7 repelling beads joined by 6 springs into a star with arms of 1, 1, 1, 1, 1 and 1 springs

Classical beads a to g move in three dimensions. Each of the springs ab, bc, bd, be, bf, bg has the energy r²/2, and each of the 21 pairs of beads adds 1/r, r being their distance. Springs can cross. Enclose the lowest energy E₀.

Bounds are rounded outwards (lower ones down, upper ones up), the best c down, and energies in other dimensions up. Unless stated otherwise, gaps come from the printed bounds.

For any w > 0, 1/r ≥ m(w) − wr²/2 with m = (3/2)w^(1/3), and equality at w = 1/r³. Giving each pair a weight w leaves Σ m(w) plus a quadratic form in the positions, with the matrix Ω = L − L(w), where L is the springs' graph Laplacian and L(w) that of the weights. So Ω ⪰ 0 proves E₀ ≥ Σ m(w).

Equal weights. The degrees are 1, 6, 1, 1, 1, 1, 1, and det(λ − L) = λ(λ − 1)⁵(λ − 7). Its lowest nonzero root, 1, must cover the eigenvalue 7w of L(w), so w = 0.1428 (rounded down) and E₀ ≥ 16.46.

Paths. There are 6, 15 pairs at graph distances D = 1, 2. Try w = c/D³. By Cauchy–Schwarz a pair's r² is at most D times the sum of r² along a shortest path, so it loads each spring there by c/D², shared equally among such paths. The loads, divided by c, are
ab bc bd be bf bg: 1 + 5/4 = 2.25
Loads up to 1 keep Ω ⪰ 0, so c ≈ 0.4444. The unrounded c gives m ≈ 1.1447, 0.5724 and E₀ ≥ 15.45. Testing Ω directly allows c = 0.5714, for 16.80.

Free weights. E is convex in the Gram matrix of the beads, so its minimum in 6 dimensions is easy to find, and its unrounded distances give the best w, here rounded down.
pairs | D | r | w | m | r in 3D
ab bc bd be bf bg | 1 | 1.377 | 0.382 | 1.0884 | 1.39
ac ad ae af ag cd ce cf cg de df dg ef eg fg | 2 | 2.134 | 0.102 | 0.7008 | 1.96–2.77
Ω has the diagonal 0.108, 3.708, 0.108, 0.108, 0.108, 0.108, 0.108, and exact elimination finds only the positive pivots 0.108, 0.172, 0.005, 0.005, 0.004, 0.003. So E₀ ≥ 17.04. Weights of 14 digits (<0.01 s) give 17.07, and with the best of 150 descents in 3D,
17.07 ≤ E₀ ≤ 17.30.

Relative to the upper bound, the gap is 4.9% with equal weights, 11% with paths, 2.9% with the best c and 1.3% with free weights. The relaxed optimum spans 5 dimensions (numerically), with Σx² = 2.28, 2.28, 2.28, 2.28, 2.28 along its principal axes. The trial has Σx² = 3.84, 3.84, 3.84. Of the gap, from unrounded values, under 0.1% is the quadratic form Ω, and the tangents lose over 99.9%, led by the row of ac (99.9%). The best energies found in 1D (22.66) and in 2D (18.00) obey the same bound.